7 repelling beads joined by 7 springs

Classical beads a to g move in three dimensions. Each of the springs ab, bc, bg, cd, cf, de, fg has the energy r²/2, and each of the 21 pairs of beads adds 1/r, r being their distance. Springs can cross. Enclose the lowest energy E₀.

Bounds are rounded outwards (lower ones down, upper ones up), the best c down, and energies in other dimensions up. Gaps come from the printed bounds.

For any w > 0, 1/r ≥ m(w) − wr²/2 with m = (3/2)w^(1/3), and equality at w = 1/r³. Giving each pair a weight w leaves Σ m(w) plus a quadratic form in the positions, with the matrix Ω = L − L(w), where L is the springs' graph Laplacian and L(w) that of the weights. So Ω ⪰ 0 proves E₀ ≥ Σ m(w).

Equal weights. The degrees are 1, 3, 3, 2, 1, 2, 2, and det(λ − L) = λ(λ − 2)(λ² − 3λ + 1)(λ³ − 9λ² + 23λ − 14). Its lowest nonzero root, 0.38197, must cover the eigenvalue 7w of L(w), so w = 0.05456 (rounded down) and E₀ ≥ 11.94.

Paths. There are 7, 7, 5, 2 pairs at graph distances D = 1, 2, 3, 4. Try w = c/D³. By Cauchy–Schwarz a pair's r² is at most D times the sum of r² along a shortest path, so it loads each spring there by c/D², shared equally among such paths. The loads, divided by c, are
cd: 1 + 3/4 + 4/9 + 2/16 = 2.3194
bc: 1 + 3/4 + 3/9 + (3/2)/16 = 2.1771
ab: 1 + 2/4 + 2/9 + 1/16 = 1.7847
cf: 1 + 2/4 + 2/9 + (1/2)/16 = 1.7535
bg: 1 + 2/4 + 1/9 + (1/2)/16 = 1.6424
de: 1 + 1/4 + 2/9 + 2/16 = 1.5972
fg: 1 + 1/4 + 1/9 + (1/2)/16 = 1.3924
Loads up to 1 keep Ω ⪰ 0, so c ≈ 0.4311. The unrounded c gives m ≈ 1.1332, 0.5666, 0.3777, 0.2833 and E₀ ≥ 14.35. Testing Ω directly allows c = 0.5266, for 15.34.

Free weights. E is convex in the Gram matrix of the beads, so its minimum in 6 dimensions is easy to find, and its unrounded distances give the best w, here rounded down.
pairs | D | r | w | m
ab | 1 | 1.226 | 0.542 | 1.2230
bc | 1 | 1.403 | 0.362 | 1.0690
bg | 1 | 1.192 | 0.589 | 1.2574
cd | 1 | 1.385 | 0.376 | 1.0826
cf | 1 | 1.216 | 0.555 | 1.2327
de | 1 | 1.153 | 0.653 | 1.3014
fg | 1 | 1.101 | 0.748 | 1.3616
ac | 2 | 2.530 | 0.0617 | 0.5927
ag | 2 | 2.148 | 0.1 | 0.6962
bd | 2 | 2.689 | 0.0514 | 0.5577
bf | 2 | 1.677 | 0.211 | 0.8930
ce | 2 | 2.537 | 0.0612 | 0.5911
cg | 2 | 1.782 | 0.176 | 0.8406
df | 2 | 2.370 | 0.0751 | 0.6329
ad | 3 | 3.639 | 0.0207 | 0.4119
af | 3 | 2.883 | 0.0417 | 0.5202
be | 3 | 3.815 | 0.018 | 0.3931
dg | 3 | 3.152 | 0.0319 | 0.4757
ef | 3 | 3.457 | 0.0241 | 0.4333
ae | 4 | 4.683 | 0.00973 | 0.3202
eg | 4 | 4.297 | 0.0125 | 0.3481
Ω has the diagonal 0.224, 1.227, 1.408, 0.792, 0.221, 0.345, 0.343, and exact elimination finds only the positive pivots 0.224, 0.291, 0.490, 0.319, 0.002, 0.009. So E₀ ≥ 16.234. Weights of 14 digits (<0.01 s) give 16.244924, and with the best of 150 descents in 3D,
16.244924 ≤ E₀ ≤ 16.244925.

Relative to the upper bound, the gap is 27% with equal weights, 12% with paths, 5.6% with the best c and under 0.0001% with free weights. The relaxed optimum spans 2 dimensions (numerically), with Σx² = 16.8, 3.99 along its principal axes. In a ground state the form ½ Σ Ω_ij x_i·x_j of the 14-digit weights can't exceed their gap, 1×10⁻⁶. Past its lowest 3, the eigenvalues of that Ω exceed 0.33, so the squared distances from a plane sum to at most 7×10⁻⁶. In 1D the best found is 17.697.